Li₃Be¹¹⁺ as an even chain: a lower bound from the local energy of a Jastrow function, built term by term from a shortlist

Two electrons move around these fixed nuclei, with positions (x, y, z) in bohr:
  1: charge 4 at (0, 0, −0.447)
  2: charge 3 at (0, 0, −0.047)
  3: charge 3 at (0, 0, 0.353)
  4: charge 3 at (0, 0, 0.753)
E is the ground-state energy. In atomic units, without the constant repulsion between the nuclei, H = −∇²/2 + V, where ∇ acts on the coordinates of both electrons, u is the distance between them, and V is 1/u plus the sum over electrons and nuclei of −(charge)/(distance). Write Δ for ∇².
A variational calculation with many Gaussians gives −47.884, a little above E (computed). The task is to prove a lower bound without a basis set.

Terms that are alike share a coefficient, and are written as sums:
  Σ is over all the nuclei
  Σ_A is over nucleus 1
  Σ_B is over nucleus 2
  Σ_C is over nucleus 3
  Σ_D is over nucleus 4
  Σ_K is over the pair (1, 2), 0.40 apart
  Σ_L is over the pair (2, 3), 0.40 apart
  Σ_M is over the pair (3, 4), 0.40 apart
Inside a sum, a is an electron's distance from the first nucleus and b from the second. So |∇a| = 1 and Δa = 2/a, and c = ∇a·∇b is the cosine of the angle between the directions to the two nuclei. Also r² = x² + y² + z². A term for one electron stands for its sum over both.
Terms for both electrons depend on u and, inside a sum, on the electrons' distances a₁ and a₂ from the nucleus, on Hylleraas's coordinates s = a₁ + a₂ and t = a₁ − a₂, and on the scalar product h of their positions measured from it. In those terms p = a₁a₂, and c is instead h/p, the cosine of the angle between the electrons. Then
  |∇s|² = 2, |∇t|² = 2, |∇u|² = 2, |∇h|² = (s² + t²)/2, ∇s·∇t = 0, ∇s·∇u = s(1 − c)/u, ∇s·∇h = sc, ∇t·∇u = t(1 + c)/u, ∇t·∇h = −tc, ∇u·∇h = −u, Δs = 2s/p, Δt = −2t/p, Δu = 4/u, Δh = 0.
They may also use v = z/√(0.1 + r²) and w = z/(0.1 + r²), with a subscript for the electron.

The local energy of φ = exp(−S) is
  W = Hφ/φ = V + ΔS/2 − |∇S|²/2.
For any state ψ, integration by parts gives ⟨ψ|H − W|ψ⟩ = ∫|∇ψ − ψ∇φ/φ|²/2 ≥ 0, so E ≥ inf W (Barta's inequality). Here S must be finite inside the region. It may have cusps, but no kink across a surface, which would add a delta function to W. W is concave in the coefficients of S, so optimizing them is a convex problem with one constraint for each configuration, and only a few constraints are active. Adding a multiple of f to S changes W at the rate Δf/2 − ∇S·∇f. It can raise the best bound by at most its coefficient times the sum of these rates, weighted by the active constraints' Lagrange multipliers. Limits are for ε → 0⁺. Where W diverges, the constraint is that its leading coefficient is not negative, and the rates are those of that coefficient. The rates use the printed coefficients. Multipliers and optimized values are only computed. The multipliers add up to 1, apart from those where W diverges, and negligible ones are left out. “Proved” means that W ≥ the bound was verified for all configurations by interval arithmetic on boxes, with 1/r as a coordinate far away, and with each pole bounded through its coefficient. In six dimensions that is costly, so only the last S is proved. To keep it affordable, the optimization holds the coefficient of each pole at a nucleus above 0.048, and that of 1/u above 0.15. The proved bound is rounded down, and the gaps and the final percentage come from the printed energies.

Start with S = α Σ_A(a) + β Σ_B(a) + γ Σ_C(a) + δ Σ_D(a), a product of orbitals on all the nuclei. W's poles at the nuclei must not be negative, so α ≥ 4, β ≥ 3, γ ≥ 3 and δ ≥ 3. But far away all the ∇a are parallel, so |∇S|² tends to at least 338, and the best bound is only −169. S needs each cusp only near its own nucleus.

The first new term comes from a scan of logarithms and reciprocals of sums over the nuclei, with constants sized from the charges and the variational calculation. Every candidate in turn is added, with all the coefficients roughly optimized, and one is picked by how much of the gap to the computed E it closes, with a penalty for its length. The other candidates shown are sampled afterwards, favouring those that gain, but leaving out any that beat it or nearly tie.

Round 1. About 220 candidates are tried for a term ηf, including these:
  f = ln(Σ_A(exp(−8a)) + 1.5 Σ_B(exp(−8a)) + Σ_C(exp(−8a)) + Σ_D(exp(−8a))).
  f = ln(Σ(1/(0.3 + a²))), for which, with m for the sum, ∇m = Σ((−2a/(0.3 + a²)²)∇a), Δm = Σ(8a²/(0.3 + a²)³ − 6/(0.3 + a²)²) and Δf = Δm/m − |∇m|²/m².
  f = 1/Σ(1/(1 + a)), for which, with m for the sum, ∇m = Σ((−1/(1 + a)²)∇a), Δm = Σ(2/(1 + a)³ − 2/(a(1 + a)²)) and Δf = 2|∇m|²/m³ − Δm/m².
  f = ln(Σ(exp(−3a))), for which, with m for the sum, ∇m = Σ((−3 exp(−3a))∇a), Δm = Σ((9 − 6/a) exp(−3a)) and Δf = Δm/m − |∇m|²/m².
With all the coefficients optimized again:
  f | best η | bound
  ln(Σ_A(exp(−8a)) + 1.5 Σ_B(exp(−8a)) + Σ_C(exp(−8a)) + Σ_D(exp(−8a))) | −0.38 | −55.2
  ln(Σ(1/(0.3 + a²))) | no gain (meaning under about 1% of what is left to gain)
  1/Σ(1/(1 + a)) | 41 | −51.7
  ln(Σ(exp(−3a))) | −1.7 | −50.0
Keep ln(Σ(exp(−3a))), so that S = α Σ_A(a) + β Σ_B(a) + γ Σ_C(a) + δ Σ_D(a) + η ln(Σ(exp(−3a))).
Refined further, the optimum has η ≈ −1.69, δ ≈ 0.0772, γ ≈ 0.232, β ≈ 0.118 and α ≈ 0.615, and before rounding gives inf W ≈ −50.08 (computed), which leaves a gap of 2.2 to the computed E.
At the optimum, the active constraints are:
  (1) electron 1 at (0.2, 0, −0.05), 0.20 from nucleus 2; electron 2 at (−0.19, 0, 0.39), 0.19 from nucleus 3; u ≈ 0.59: multiplier 0.666
  (2) electron 1 at (0.14, 0, 0.02), 0.16 from nucleus 2; electron 2 at (−0.05, 0, −0.59), 0.15 from nucleus 1; u ≈ 0.64: multiplier 0.33
  (3) electron 1 at (−0.27, 0, −0.01), 0.27 from nucleus 2; electron 2 at (0.27, 0, −0.01), 0.27 from nucleus 2; u ≈ 0.54: multiplier 0.004

Later terms often gain nothing until others are there, so a larger search, which is not shown, first makes a shortlist. From about 370 simple terms, sized in the same way, it adds many to S, picking each to reduce the mean square of W's shortfall below a goal near the computed E. It then drops the least useful of them until 10 are left, and repeats the adding and dropping twice more.
The later rounds go back to the S of round 1, and only decide in what order to add these terms, and when to stop. Each optimizes roughly with every unused one, then fully with the three that look best, and keeps the best of those. Their pairs are tried too, and the best pair is kept instead if it does clearly better and none of the three gains much alone. Only then are the pairs shown, without near-ties. A few other terms are drawn at random for comparison. They are never kept, and are left out if they nearly tie with the best of the three, or beat it.

Round 2. The shortlist has 10 candidates for a term ζf, and these look best:
  f = ln(0.5 + u), Δf = 4/(u(0.5 + u)) − 2/(0.5 + u)².
  f = Σ_C(√(0.2 + a²)), Δf = Σ_C(3/√(0.2 + a²) − a²/((0.2 + a²)√(0.2 + a²))).
  f = ln(Σ_A(exp(−8a)) + Σ_B(exp(−8a)) + Σ_C(exp(−8a)) + 0.2 Σ_D(exp(−8a))).
Others, for comparison:
  f = Σ(h/(0.3 + s)²), Δf = Σ(−4hs/(p(0.3 + s)³) − 4sc/(0.3 + s)³ + 12h/(0.3 + s)⁴).
  f = Σ_B(1/((0.3 + a₁²)(0.3 + a₂²))).
  f = Σ_A(u²/(0.5 + s)²), Δf = Σ_A(12/(0.5 + s)² − 8s(1 − c)/(0.5 + s)³ − 4su²/(p(0.5 + s)³) + 12u²/(0.5 + s)⁴).
With all the coefficients optimized again:
  f | rates at (1), (2), (3) | weighted sum | best ζ | bound
  ln(0.5 + u) | −3.5, −4.8, −5.7 | −3.9 | −0.096 | −49.73
  Σ_C(√(0.2 + a²)) | 1.9, −2.5, 0.30 | 0.44 | 0.83 | −49.88
  ln(Σ_A(exp(−8a)) + Σ_B(exp(−8a)) + Σ_C(exp(−8a)) + 0.2 Σ_D(exp(−8a))) | −3.1, −15, 24 | −6.9 | −0.050 | −49.87
  Σ(h/(0.3 + s)²) | 5.9, 6.0, 7.2 | 5.9 | 0.049 | −49.86
  Σ_B(1/((0.3 + a₁²)(0.3 + a₂²))) | −0.76, 21, 4.9 | 6.4 | no gain
  Σ_A(u²/(0.5 + s)²) | −0.40, −5.5, −1.6 | −2.1 | −0.19 | −49.88
Keep ln(0.5 + u), so that S = α Σ_A(a) + β Σ_B(a) + γ Σ_C(a) + δ Σ_D(a) + η ln(Σ(exp(−3a))) + ζ ln(0.5 + u).
Refined further, the optimum has ζ ≈ −0.0953, η ≈ −1.71, δ ≈ 0.0816, γ ≈ 0.242, β ≈ 0.115 and α ≈ 0.596, and before rounding gives inf W ≈ −49.73 (computed), which leaves a gap of 1.8.
At the optimum, the active constraints are:
  (1) electron 1 at (0.17, 0, −0.05), 0.17 from nucleus 2; electron 2 at (0.18, 0, 0.4), 0.19 from nucleus 3; u ≈ 0.45: multiplier 0.61
  (2) electron 1 at (0.07, 0, −0.6), 0.17 from nucleus 1; electron 2 at (0.17, 0, 0.02), 0.18 from nucleus 2; u ≈ 0.63: multiplier 0.3
  (3) electron 1 at (0.14, 0, −0.55), 0.17 from nucleus 1; electron 2 at (0.2, 0, 0.36), 0.20 from nucleus 3; u ≈ 0.91: multiplier 0.05
  (4) electron 1 at (0.19, 0, −0.05), 0.19 from nucleus 2; electron 2 at (−0.21, 0, 0.38), 0.21 from nucleus 3; u ≈ 0.59: multiplier 0.04

Round 3. The shortlist has nine candidates for a term κf, and these look best:
  f = Σ_M((a − b)²), Δf = Σ_M(12 − 4a/b − 4b/a − 4c).
  f = Σ_A(√(0.2 + a²)), Δf = Σ_A(3/√(0.2 + a²) − a²/((0.2 + a²)√(0.2 + a²))).
  f = Σ_C(√(0.2 + a²)).
Others, for comparison:
  f = Σ(t²u/(1 + s)²), Δf = Σ(4t²(2 + c)/(u(1 + s)²) + 4u/(1 + s)² − 4t²u/(p(1 + s)²) + 4st²(c − 1)/(u(1 + s)³) − 4st²u/(p(1 + s)³) + 12t²u/(1 + s)⁴).
  f = Σ_K(a/(0.1 + b)), Δf = Σ_K(2/(a(0.1 + b)) − 2a/(b(0.1 + b)²) − 2c/(0.1 + b)² + 2a/(0.1 + b)³).
  f = Σ_M(a/(0.3 + b)), Δf = Σ_M(2/(a(0.3 + b)) − 2a/(b(0.3 + b)²) − 2c/(0.3 + b)² + 2a/(0.3 + b)³).
With all the coefficients optimized again:
  f | rates at (1), (2), (3), (4) | weighted sum | best κ | bound
  Σ_M((a − b)²) | 1.6, −0.52, 1.2, 1.4 | 0.94 | 0.34 | −49.49
  Σ_A(√(0.2 + a²)) | 0.27, 1.5, 0.46, 0.17 | 0.64 | 0.39 | −49.51
  Σ_C(√(0.2 + a²)) | 2.3, −2.9, −2.1, 1.8 | 0.5 | 1.0 | −49.47
  Σ(t²u/(1 + s)²) | 1.8, −0.48, −0.85, 0.88 | 0.95 | 0.028 | −49.71
  Σ_K(a/(0.1 + b)) | 9.5, 3.2, 2.1, 10 | 7.3 | no gain
  Σ_M(a/(0.3 + b)) | 1.3, −0.87, −0.62, 0.031 | 0.50 | 0.16 | −49.70
Keep Σ_C(√(0.2 + a²)), so that S = α Σ_A(a) + β Σ_B(a) + γ Σ_C(a) + δ Σ_D(a) + η ln(Σ(exp(−3a))) + ζ ln(0.5 + u) + κ Σ_C(√(0.2 + a²)).
Refined further, the optimum has κ ≈ 1, ζ ≈ −0.124, η ≈ −1.84, δ ≈ −0.496, γ ≈ 0.00497, β ≈ −0.128 and α ≈ 0.319, and before rounding gives inf W ≈ −49.47 (computed), which leaves a gap of 1.6.
At the optimum, the active constraints are:
  (1) electron 1 at (0.16, 0, −0.02), 0.16 from nucleus 2; electron 2 at (0.23, 0, −0.5), 0.24 from nucleus 1; u ≈ 0.49: multiplier 0.64
  (2) electron 1 at (0.1, 0, 0.46), 0.15 from nucleus 3; electron 2 at (0.19, 0, −0.1), 0.20 from nucleus 2; u ≈ 0.57: multiplier 0.36

Round 4. The shortlist has eight candidates for a term νf, and these look best:
  f = ln(Σ_A(exp(−8a)) + Σ_B(exp(−8a)) + Σ_C(exp(−8a)) + 0.2 Σ_D(exp(−8a))).
  f = Σ(t²/(0.5 + u)²), Δf = Σ(4/(0.5 + u)² − 4t²/(p(0.5 + u)²) − 8t²(2 + c)/(u(0.5 + u)³) + 12t²/(0.5 + u)⁴).
  f = Σ_A(√(0.2 + a²)).
Others, for comparison:
  f = Σ_A(u/(0.5 + s)²), Δf = Σ_A(4/(u(0.5 + s)²) − 4s(1 − c)/(u(0.5 + s)³) − 4su/(p(0.5 + s)³) + 12u/(0.5 + s)⁴).
  f = ln(5 Σ_A(exp(−8a)) + Σ_B(exp(−8a)) + Σ_C(exp(−8a)) + Σ_D(exp(−8a))).
  f = Σ_L(ln(0.2 + (a − b)²)), Δf = Σ_L(4(a − b)/(a(0.2 + (a − b)²)) − 4(a − b)/(b(0.2 + (a − b)²)) + 4(1 − c)/(0.2 + (a − b)²) + 8(a − b)²(c − 1)/(0.2 + (a − b)²)²).
With all the coefficients optimized again:
  f | rates at (1), (2) | weighted sum | best ν | bound
  ln(Σ_A(exp(−8a)) + Σ_B(exp(−8a)) + Σ_C(exp(−8a)) + 0.2 Σ_D(exp(−8a))) | 0.92, −20 | −6.6 | −0.041 | −49.23
  Σ(t²/(0.5 + u)²) | −9.0, −7.8 | −8.6 | −0.047 | −49.15
  Σ_A(√(0.2 + a²)) | 1.4, −0.043 | 0.88 | 0.25 | −49.27
  Σ_A(u/(0.5 + s)²) | 0.76, 0.48 | 0.66 | 0.13 | −49.38
  ln(5 Σ_A(exp(−8a)) + Σ_B(exp(−8a)) + Σ_C(exp(−8a)) + Σ_D(exp(−8a))) | 4.2, −5.6 | 0.67 | no gain
  Σ_L(ln(0.2 + (a − b)²)) | −0.069, −10 | −3.6 | −0.031 | −49.41
Keep Σ(t²/(0.5 + u)²), so that S = α Σ_A(a) + β Σ_B(a) + γ Σ_C(a) + δ Σ_D(a) + η ln(Σ(exp(−3a))) + ζ ln(0.5 + u) + κ Σ_C(√(0.2 + a²)) + ν Σ(t²/(0.5 + u)²).
Refined further, the optimum has ν ≈ −0.0475, κ ≈ 0.975, ζ ≈ −0.187, η ≈ −1.77, δ ≈ −0.395, γ ≈ 0.0206, β ≈ −0.0838 and α ≈ 0.44, and before rounding gives inf W ≈ −49.15 (computed), which leaves a gap of 1.3.
At the optimum, the active constraints are:
  (1) electron 1 at (0.19, 0, −0.47), 0.19 from nucleus 1; electron 2 at (0.33, 0, 0.03), 0.34 from nucleus 2; u ≈ 0.52: multiplier 0.47
  (2) electron 1 at (0.07, 0, 0.45), 0.12 from nucleus 3; electron 2 at (0.16, 0, −0.05), 0.16 from nucleus 2; u ≈ 0.51: multiplier 0.27
  (3) electron 1 at (−0.05, 0.2, −0.05), 0.21 from nucleus 2; electron 2 at (0.2, 0, −0.05), 0.20 from nucleus 2; u ≈ 0.32: multiplier 0.26
  (4) electron 1 at (ε, 0, −0.047), on nucleus 2; electron 2 at (1/ε, 0, −0.1/ε), far away: εW → β − 1.77η − 3 (to three digits), multiplier 0.68

Round 5. The shortlist has seven candidates for a term τf, and these look best:
  f = Σ_M((a − b)²).
  f = ln(Σ_A(exp(−3a)) + 0.2 Σ_B(exp(−3a)) + Σ_C(exp(−3a)) + Σ_D(exp(−3a))).
  f = Σ_A(√(0.2 + a²)).
Others, for comparison:
  f = Σ_M(a/(0.3 + b)).
  f = Σ_K(ln(0.2 + ab)), Δf = Σ_K(2a/(b(0.2 + ab)) + 2b/(a(0.2 + ab)) + 2c/(0.2 + ab) − a²/(0.2 + ab)² − b²/(0.2 + ab)² − 2abc/(0.2 + ab)²).
With all the coefficients optimized again:
  f | rates at (1), (2), (3), (4) | weighted sum | best τ | bound
  Σ_M((a − b)²) | 0.35, 3.1, −0.26, 0 | 0.93 | 0.18 | −49.000
  ln(Σ_A(exp(−3a)) + 0.2 Σ_B(exp(−3a)) + Σ_C(exp(−3a)) + Σ_D(exp(−3a))) | 7.0, −9.8, 3.4, −0.67 | 1.1 | 0.24 | −49.003
  Σ_A(√(0.2 + a²)) | 0.74, −0.28, 1.8, 0 | 0.74 | 0.28 | −48.999
  Σ_M(a/(0.3 + b)) | −2.1, 9.0, −0.47, 0 | 1.3 | 0.071 | −49.072
  Σ_K(ln(0.2 + ab)) | −4.1, 0.78, 3.5, 2.0 | 0.55 | no gain
Keep Σ_A(√(0.2 + a²)), so that S = α Σ_A(a) + β Σ_B(a) + γ Σ_C(a) + δ Σ_D(a) + η ln(Σ(exp(−3a))) + ζ ln(0.5 + u) + κ Σ_C(√(0.2 + a²)) + ν Σ(t²/(0.5 + u)²) + τ Σ_A(√(0.2 + a²)).
Refined further, the optimum has τ ≈ 0.277, ν ≈ −0.0491, κ ≈ 1.05, ζ ≈ −0.186, η ≈ −1.79, δ ≈ −0.34, γ ≈ −0.0876, β ≈ −0.129 and α ≈ 0.258, and before rounding gives inf W ≈ −49 (computed), which leaves a gap of 1.1.
At the optimum, the active constraints are:
  (1) electron 1 at (0.12, 0.09, −0.05), 0.15 from nucleus 2; electron 2 at (0.41, 0, 0.28), 0.42 from nucleus 3; u ≈ 0.45: multiplier 0.32
  (2) electron 1 at (0.22, 0, −0.44), 0.22 from nucleus 1; electron 2 at (0.45, 0, 0.15), 0.49 from nuclei 2 and 3; u ≈ 0.63: multiplier 0.28
  (3) electron 1 at (−0.05, 0.21, −0.05), 0.22 from nucleus 2; electron 2 at (0.21, 0, −0.05), 0.21 from nucleus 2; u ≈ 0.33: multiplier 0.22
  (4) electron 1 at (0.01, 0, 0.44), 0.088 from nucleus 3; electron 2 at (0.15, 0, −0.04), 0.15 from nucleus 2; u ≈ 0.50: multiplier 0.18
  (5) electron 1 at (ε, 0, −0.447), on nucleus 1; electron 2 at (0.8/ε, 0, 0.6/ε), far away: εW → α − 2.11η − 4 (to three digits), multiplier 0.67
  (6) electron 1 at (ε, 0, −0.047), on nucleus 2; electron 2 at (1/ε, 0, −0.1/ε), far away: εW → β − 1.77η − 3 (to three digits), multiplier 0.41

Round 6. The shortlist has six candidates for a term ξf, and these look best:
  f = Σ_M((a − b)²).
  f = ln(Σ_A(exp(−3a)) + 0.2 Σ_B(exp(−3a)) + Σ_C(exp(−3a)) + Σ_D(exp(−3a))).
  f = ln(Σ_A(exp(−2a)) + Σ_B(exp(−2a)) + Σ_C(exp(−2a)) + 0.2 Σ_D(exp(−2a))).
Others, for comparison:
  f = Σ_A(1/(0.3 + s)), Δf = Σ_A(4/(0.3 + s)³ − 2s/(p(0.3 + s)²)).
  f = 1/(0.02 + r²), Δf = 8r²/(0.02 + r²)³ − 6/(0.02 + r²)².
With all the coefficients optimized again:
  f | rates at (1), (2), (3), (4), (5), (6) | weighted sum | best ξ | bound
  Σ_M((a − b)²) | 0.57, 0.70, −0.18, 2.7, 0, 0 | 0.82 | 0.18 | −48.8591
  ln(Σ_A(exp(−3a)) + 0.2 Σ_B(exp(−3a)) + Σ_C(exp(−3a)) + Σ_D(exp(−3a))) | 6.69, 10.6, 4.10, −16.8, −2.55, −0.672 | 1.0 | 0.21 | −48.8523
  ln(Σ_A(exp(−2a)) + Σ_B(exp(−2a)) + Σ_C(exp(−2a)) + 0.2 Σ_D(exp(−2a))) | 2.10, 7.66, −0.101, −11.3, −1.20, −1.03 | −0.47 | −0.72 | −48.8517
  Σ_A(1/(0.3 + s)) | 0.76, 2.1, 0.32, 0.88, 0, 0 | 1.1 | no gain
  1/(0.02 + r²) | 260, 150, 660, 230, 0, 0 | 310 | no gain
Keep ln(Σ_A(exp(−2a)) + Σ_B(exp(−2a)) + Σ_C(exp(−2a)) + 0.2 Σ_D(exp(−2a))), so that S = α Σ_A(a) + β Σ_B(a) + γ Σ_C(a) + δ Σ_D(a) + η ln(Σ(exp(−3a))) + ζ ln(0.5 + u) + κ Σ_C(√(0.2 + a²)) + ν Σ(t²/(0.5 + u)²) + τ Σ_A(√(0.2 + a²)) + ξ ln(Σ_A(exp(−2a)) + Σ_B(exp(−2a)) + Σ_C(exp(−2a)) + 0.2 Σ_D(exp(−2a))).
Refined further, the optimum has ξ ≈ −0.705, τ ≈ 0.258, ν ≈ −0.0442, κ ≈ 1.28, ζ ≈ −0.189, η ≈ −1.49, δ ≈ −0.393, γ ≈ −0.397, β ≈ −0.284 and α ≈ 0.0599, and before rounding gives inf W ≈ −48.85 (computed), which leaves a gap of 0.97.
At the optimum, the active constraints with the largest multipliers, apart from those where W diverges, are:
  (1) electron 1 at (0.15, 0, −0.05), 0.15 from nucleus 2; electron 2 at (0.45, 0, 0.31), 0.45 from nucleus 3; u ≈ 0.47: multiplier 0.32
  (2) electron 1 at (−0.059, 0.198, −0.056), 0.21 from nucleus 2; electron 2 at (0.206, 0, −0.056), 0.21 from nucleus 2; u ≈ 0.33: multiplier 0.3
  (3) electron 1 at (0.18, 0, −0.45), 0.18 from nucleus 1; electron 2 at (0.41, 0, 0.05), 0.42 from nucleus 2; u ≈ 0.55: multiplier 0.17
  (4) electron 1 at (0.02, 0, 0.45), 0.099 from nucleus 3; electron 2 at (0.16, 0, −0.06), 0.16 from nucleus 2; u ≈ 0.53: multiplier 0.12

Round 7. The shortlist has five candidates for a term θf, and these look best:
  f = (v₁ − v₂)²/(1 + u).
  f = ln(Σ_A(exp(−8a)) + Σ_B(exp(−8a)) + Σ_C(exp(−8a)) + 0.2 Σ_D(exp(−8a))).
  f = ln(Σ_A(exp(−3a)) + 0.2 Σ_B(exp(−3a)) + Σ_C(exp(−3a)) + Σ_D(exp(−3a))).
Others, for comparison:
  f = Σ(u²/(0.5 + s + u)²), Δf = Σ(12/(0.5 + s + u)² − 8s(1 − c)/(0.5 + s + u)³ − 24u/(0.5 + s + u)³ − 4su²/(p(0.5 + s + u)³) + 12su(1 − c)/(0.5 + s + u)⁴ + 24u²/(0.5 + s + u)⁴).
  f = ln(Σ_A(exp(−8a)) + Σ_B(exp(−8a)) + 5 Σ_C(exp(−8a)) + Σ_D(exp(−8a))).
With all the coefficients optimized again:
  f | best θ | bound
  (v₁ − v₂)²/(1 + u) | 0.018 | −48.83
  ln(Σ_A(exp(−8a)) + Σ_B(exp(−8a)) + Σ_C(exp(−8a)) + 0.2 Σ_D(exp(−8a))) | −0.027 | −48.71
  ln(Σ_A(exp(−3a)) + 0.2 Σ_B(exp(−3a)) + Σ_C(exp(−3a)) + Σ_D(exp(−3a))) | 0.18 | −48.69
  Σ(u²/(0.5 + s + u)²) | 0.032 | −48.83
  ln(Σ_A(exp(−8a)) + Σ_B(exp(−8a)) + 5 Σ_C(exp(−8a)) + Σ_D(exp(−8a))) | no gain
Keep ln(Σ_A(exp(−3a)) + 0.2 Σ_B(exp(−3a)) + Σ_C(exp(−3a)) + Σ_D(exp(−3a))), so that S = α Σ_A(a) + β Σ_B(a) + γ Σ_C(a) + δ Σ_D(a) + η ln(Σ(exp(−3a))) + ζ ln(0.5 + u) + κ Σ_C(√(0.2 + a²)) + ν Σ(t²/(0.5 + u)²) + τ Σ_A(√(0.2 + a²)) + ξ ln(Σ_A(exp(−2a)) + Σ_B(exp(−2a)) + Σ_C(exp(−2a)) + 0.2 Σ_D(exp(−2a))) + θ ln(Σ_A(exp(−3a)) + 0.2 Σ_B(exp(−3a)) + Σ_C(exp(−3a)) + Σ_D(exp(−3a))).
Refined further, the optimum has θ ≈ 0.177, ξ ≈ −0.809, τ ≈ 0.383, ν ≈ −0.0497, κ ≈ 1.38, ζ ≈ −0.178, η ≈ −1.66, δ ≈ −0.414, γ ≈ −0.46, β ≈ −0.558 and α ≈ 0.0169, and before rounding gives inf W ≈ −48.69 (computed), which leaves a gap of 0.81.
At the optimum, the active constraints with the largest multipliers, apart from those where W diverges, are:
  (1) electron 1 at (0.17, 0, −0.38), 0.18 from nucleus 1; electron 2 at (0.43, 0, 0.27), 0.44 from nucleus 3; u ≈ 0.70: multiplier 0.61
  (2) electron 1 at (0.069, 0.096, −0.005), 0.13 from nucleus 2; electron 2 at (0.366, 0, 0.371), 0.37 from nucleus 3; u ≈ 0.49: multiplier 0.14
  (3) electron 1 at (−0.15, 0, 0.01), 0.16 from nucleus 2; electron 2 at (0.15, 0, 0.01), 0.16 from nucleus 2; u ≈ 0.30: multiplier 0.13
  (4) electron 1 at (0.03, 0.06, 0.03), 0.10 from nucleus 2; electron 2 at (−0.14, 0, 0.42), 0.16 from nucleus 3; u ≈ 0.43: multiplier 0.1

Round 8. The shortlist has four candidates for a term ωf, and these look best:
  f = w₁w₂.
  f = ln(Σ_A(exp(−8a)) + Σ_B(exp(−8a)) + Σ_C(exp(−8a)) + 0.2 Σ_D(exp(−8a))).
  f = Σ_M((a − b)²).
Another, for comparison:
  f = ln(Σ_A(exp(−8a)) + 0.2 Σ_B(exp(−8a)) + Σ_C(exp(−8a)) + Σ_D(exp(−8a))).
With all the coefficients optimized again:
  f | best ω | bound
  w₁w₂ | −0.0024 | −48.68
  ln(Σ_A(exp(−8a)) + Σ_B(exp(−8a)) + Σ_C(exp(−8a)) + 0.2 Σ_D(exp(−8a))) | −0.022 | −48.62
  Σ_M((a − b)²) | −0.31 | −48.65
  ln(Σ_A(exp(−8a)) + 0.2 Σ_B(exp(−8a)) + Σ_C(exp(−8a)) + Σ_D(exp(−8a))) | −0.0065 | −48.68
Some pairs, as ωf + σg:
  f | g | best ω, σ | bound
  ln(Σ_A(exp(−8a)) + Σ_B(exp(−8a)) + Σ_C(exp(−8a)) + 0.2 Σ_D(exp(−8a))) | w₁w₂ | −0.021, −0.00032 | −48.62
  ln(Σ_A(exp(−8a)) + Σ_B(exp(−8a)) + Σ_C(exp(−8a)) + 0.2 Σ_D(exp(−8a))) | Σ_M((a − b)²) | −0.026, −0.48 | −48.53
  Σ_M((a − b)²) | w₁w₂ | −0.28, −0.0012 | −48.65
Keep ln(Σ_A(exp(−8a)) + Σ_B(exp(−8a)) + Σ_C(exp(−8a)) + 0.2 Σ_D(exp(−8a))) and Σ_M((a − b)²), so that S = α Σ_A(a) + β Σ_B(a) + γ Σ_C(a) + δ Σ_D(a) + η ln(Σ(exp(−3a))) + ζ ln(0.5 + u) + κ Σ_C(√(0.2 + a²)) + ν Σ(t²/(0.5 + u)²) + τ Σ_A(√(0.2 + a²)) + ξ ln(Σ_A(exp(−2a)) + Σ_B(exp(−2a)) + Σ_C(exp(−2a)) + 0.2 Σ_D(exp(−2a))) + θ ln(Σ_A(exp(−3a)) + 0.2 Σ_B(exp(−3a)) + Σ_C(exp(−3a)) + Σ_D(exp(−3a))) + ω ln(Σ_A(exp(−8a)) + Σ_B(exp(−8a)) + Σ_C(exp(−8a)) + 0.2 Σ_D(exp(−8a))) + σ Σ_M((a − b)²).
Refined further, the optimum has σ ≈ −0.463, ω ≈ −0.0257, θ ≈ 0.21, ξ ≈ −2.22, τ ≈ 0.358, ν ≈ −0.0576, κ ≈ 1.46, ζ ≈ −0.195, η ≈ −0.906, δ ≈ 0.181, γ ≈ −1.2, β ≈ −0.879 and α ≈ −0.19, and before rounding gives inf W ≈ −48.53 (computed), which leaves a gap of 0.65.
At the optimum, the active constraints with the largest multipliers are:
  (1) electron 1 at (0.006, 0.122, 0.413), 0.14 from nucleus 3; electron 2 at (0.182, 0, −0.26), 0.26 from nucleus 1; u ≈ 0.71: multiplier 0.29
  (2) electron 1 at (0.19, 0, −0.42), 0.19 from nucleus 1; electron 2 at (0.47, 0, 0.24), 0.48 from nucleus 3; u ≈ 0.72: multiplier 0.25
  (3) electron 1 at (0.16, 0, −0.05), 0.16 from nucleus 2; electron 2 at (0.01, 0.15, −0.28), 0.22 from nucleus 1; u ≈ 0.31: multiplier 0.14
  (4) electron 1 at (0.16, 0, −0.08), 0.16 from nucleus 2; electron 2 at (0.01, 0, 1.04), 0.29 from nucleus 4; u ≈ 1.1: multiplier 0.14

Round 9. The shortlist has two candidates for a term λf:
  f = w₁w₂.
  f = (v₁ − v₂)²/(1 + u).
Others, for comparison:
  f = Σ(u²/(0.5 + s)), Δf = Σ(12/(0.5 + s) − 4s(1 − c)/(0.5 + s)² − 2su²/(p(0.5 + s)²) + 4u²/(0.5 + s)³).
  f = Σ_B(ln(0.05 + a²)), Δf = Σ_B(6/(0.05 + a²) − 4a²/(0.05 + a²)²).
With all the coefficients optimized again:
  f | best λ | bound
  w₁w₂ | no gain
  (v₁ − v₂)²/(1 + u) | −0.014 | −48.51
  Σ(u²/(0.5 + s)) | no gain
  Σ_B(ln(0.05 + a²)) | 0.0067 | −48.52
One pair, as λf + μg:
  f | g | best λ, μ | bound
  (v₁ − v₂)²/(1 + u) | w₁w₂ | −0.042, −0.0053 | −48.46
Keep (v₁ − v₂)²/(1 + u) and w₁w₂, so that S = α Σ_A(a) + β Σ_B(a) + γ Σ_C(a) + δ Σ_D(a) + η ln(Σ(exp(−3a))) + ζ ln(0.5 + u) + κ Σ_C(√(0.2 + a²)) + ν Σ(t²/(0.5 + u)²) + τ Σ_A(√(0.2 + a²)) + ξ ln(Σ_A(exp(−2a)) + Σ_B(exp(−2a)) + Σ_C(exp(−2a)) + 0.2 Σ_D(exp(−2a))) + θ ln(Σ_A(exp(−3a)) + 0.2 Σ_B(exp(−3a)) + Σ_C(exp(−3a)) + Σ_D(exp(−3a))) + ω ln(Σ_A(exp(−8a)) + Σ_B(exp(−8a)) + Σ_C(exp(−8a)) + 0.2 Σ_D(exp(−8a))) + σ Σ_M((a − b)²) + λ(v₁ − v₂)²/(1 + u) + μw₁w₂.
Refined further, the optimum has μ ≈ −0.00518, λ ≈ −0.0417, σ ≈ −0.729, ω ≈ −0.0401, θ ≈ 0.29, ξ ≈ −2.94, τ ≈ 0.338, ν ≈ −0.0479, κ ≈ 1.53, ζ ≈ −0.194, η ≈ −0.587, δ ≈ 0.449, γ ≈ −1.57, β ≈ −1.07 and α ≈ −0.287, and before rounding gives inf W ≈ −48.46 (computed), which leaves a gap of 0.58.

With the coefficients rounded one at a time, optimizing the rest again, and with room left for the interval arithmetic,
  S = −0.254 Σ_A(a) − 1.054 Σ_B(a) − 1.53 Σ_C(a) + 0.44 Σ_D(a) − 0.61 ln(Σ(exp(−3a))) − 0.2 ln(0.5 + u) + 1.5 Σ_C(√(0.2 + a²)) − 0.05 Σ(t²/(0.5 + u)²) + 0.32 Σ_A(√(0.2 + a²)) − 2.9 ln(Σ_A(exp(−2a)) + Σ_B(exp(−2a)) + Σ_C(exp(−2a)) + 0.2 Σ_D(exp(−2a))) + 0.3 ln(Σ_A(exp(−3a)) + 0.2 Σ_B(exp(−3a)) + Σ_C(exp(−3a)) + Σ_D(exp(−3a))) − 0.04 ln(Σ_A(exp(−8a)) + Σ_B(exp(−8a)) + Σ_C(exp(−8a)) + 0.2 Σ_D(exp(−8a))) − 0.7 Σ_M((a − b)²) − 0.04(v₁ − v₂)²/(1 + u) − 0.005w₁w₂
is proved to give E ≥ −48.66. Less room was tried first, but a trial run of the proof failed or looked too costly. Without the electrons' repulsion the energy would be −50.25 (computed), so the bound recovers about 67% of what the repulsion adds.